Is there a bond in the 6hδ state of an electron and the charges 1 and 1/3?

An electron in ℝ³ has H = −½Δ − 1/r_A − 1/(3r_B) in atomic units, with A and B fixed R apart. In ξ = (r_A+r_B)/R and η = (r_B−r_A)/R, the level that becomes 6h in the united atom, 6hδ, has axial angular momentum m = 2, no node in ξ and 3 nodes in η. With its energy E(R), does W = E + 1/(3R) have a well, or dip under its limit at infinite R?

Bounds are rounded outwards (lower ones down, upper ones up), with the well's depth rounded down and distances after "good to" up. The percentage comes from the printed numbers.

3dδ, 4fδ, 5gδ and 6hδ never cross, so at large R they end at −1/18 (n = 3 on A), −1/32 (n = 4 on A), −1/50 (n = 5 on A) and −1/72 (n = 6 on A), 6hδ with parabolic numbers n₁ = 0, n₂ = 3. There W ≈ −1/72 − 9/R² − 114/R³ (uncertified), which attracts at long range through the n = 6 state's dipole in the field of charge 1/3.

With E = −2p²/R², 2r_Ar_B(H−E) is the sum of X = −∂(ξ²−1)∂ + 4/(ξ²−1) + p²(ξ²−1) − (4/3)Rξ on ξ > 1 and Y = −∂(1−η²)∂ + 4/(1−η²) + p²(1−η²) − (2/3)Rη on |η| < 1. X's lowest eigenvalue α and Y's fourth β grow with p and cancel at the level, so 6hδ lies above a trial energy exactly when α + β > 0 there. On Laguerre and Legendre series, X and Y are diagonal plus a sum of squares. Dropping the squares beyond a cut gives exact floors under α and β, and zeroing the coefficients beyond it gives ceilings.
An uncertified scan of the curve suggests three distances, and their energies the trial value W = −0.0175, where p² = (1/6)R + 0.00875R²:
R = 40, p² ≈ 20.667: α ≥ −43.4 and β ≥ 43.9, so α + β ≥ 0.5.
R = 50, p² ≈ 30.208: α ≤ −51.37 and β ≤ 51.11, so α + β ≤ −0.26.
R = 60, p² ≈ 41.500: α ≥ −59.3 and β ≥ 59.9, so α + β ≥ 0.6.
So W is under −0.0175 at 50 but above it at 40 and 60, and has a minimum between. Shorter cuts at N Laguerre and L Legendre terms show how many that takes:
N | L | W(40) ≥ | W(50) ≤ | W(60) ≥ | well? | time
2 | 5 | −0.02595 | −0.01522 | −0.03913 | undecided | 5 ms
2 | 7 | −0.01941 | −0.01713 | −0.02434 | undecided | 5 ms
2 | 9 | −0.01795 | −0.01751 | −0.01823 | undecided | 5 ms
3 | 11 | −0.01713 | −0.01762 | −0.01725 | yes | 5 ms
4 | 13 | −0.01711 | −0.01762 | −0.01723 | yes | 6 ms

Closer triples narrow it. W(50) is at least 7.4×10⁻⁶ under W(48) and 2.8×10⁻⁵ under W(52). W(49.4) is at least 1.4×10⁻⁷ under W(49.2) and 2.3×10⁻⁷ under W(49.6). So a minimum lies within 0.2 of 49.4, where W ≤ −0.01762.

Here are more enclosures along 6hδ. The kinetic energy T, and W's slope, which the virial theorem gives as −(W+T)/R from unrounded values, are uncertified.
R | E | W + 1/72 | T | slope
30 | [−0.02589, −0.02588] | [−0.00089, −0.00088] | 0.0258 | −0.00037
39 | [−0.02552, −0.02551] | [−0.00309, −0.00307] | 0.0225 | −0.00014
50 | [−0.02430, −0.02429] | [−0.00375, −0.00373] | 0.0173 | 6×10⁻⁶
62 | [−0.02247, −0.02246] | [−0.00321, −0.00319] | 0.0127 | 7.0×10⁻⁵
79 | [−0.02008, −0.02007] | [−0.00198, −0.00196] | 0.0108 | 6.4×10⁻⁵
120 | [−0.01738, −0.01737] | [−0.00072, −0.00070] | 0.0130 | 1.3×10⁻⁵
150 | [−0.01655, −0.01654] | [−0.00044, −0.00042] | 0.0134 | 6.2×10⁻⁶

To cover the gaps between these points, note that the product RE falls as R grows, with slope −T. So a floor under E at R keeps W ≥ −0.021 inwards as far as (RE + 1/3)/(−0.021):
E(150) ≥ −0.0166 gives RW ≥ −2.49 + 1/3, good to 103.
E(103) ≥ −0.0182 gives RW ≥ −1.8746 + 1/3, good to 74.
E(74) ≥ −0.0207 gives RW ≥ −1.5318 + 1/3, good to 58.
E(58) ≥ −0.0231 gives RW ≥ −1.3398 + 1/3, good to 48.
E(48) ≥ −0.0246 gives RW ≥ −1.1808 + 1/3, good to 40.4.
E(40.4) ≥ −0.0255 gives RW ≥ −1.0302 + 1/3, good to 33.2.
E(33.2) ≥ −0.0259 gives RW ≥ −0.85988 + 1/3, good to 25.1.
E(25.1) ≥ −0.0258 gives RW ≥ −0.64758 + 1/3, good to 15.
E(15) ≥ −0.0253 gives RW ≥ −0.3795 + 1/3, good to 3.
E(3) ≥ −0.0248 gives RW ≥ −0.0744 + 1/3, good to 0.
That is 10 steps. W ≥ −0.0183 takes 22 steps (0.1 s). W ≥ −0.01772 takes 58 steps (0.3 s).

So the least W for R ≤ 150 is in [−0.01772, −0.01762], a gap of 2.7% of the depth 0.00373 that comes next. 6hδ is bound by at least 0.00373 hartree (0.10 eV) against −1/72. Multiplying both charges by t, at R/t, multiplies E by t² and the repulsion by t³, so it stays bound for t < 1 + 0.00373×49.4/(1/3), which is at least 1.55.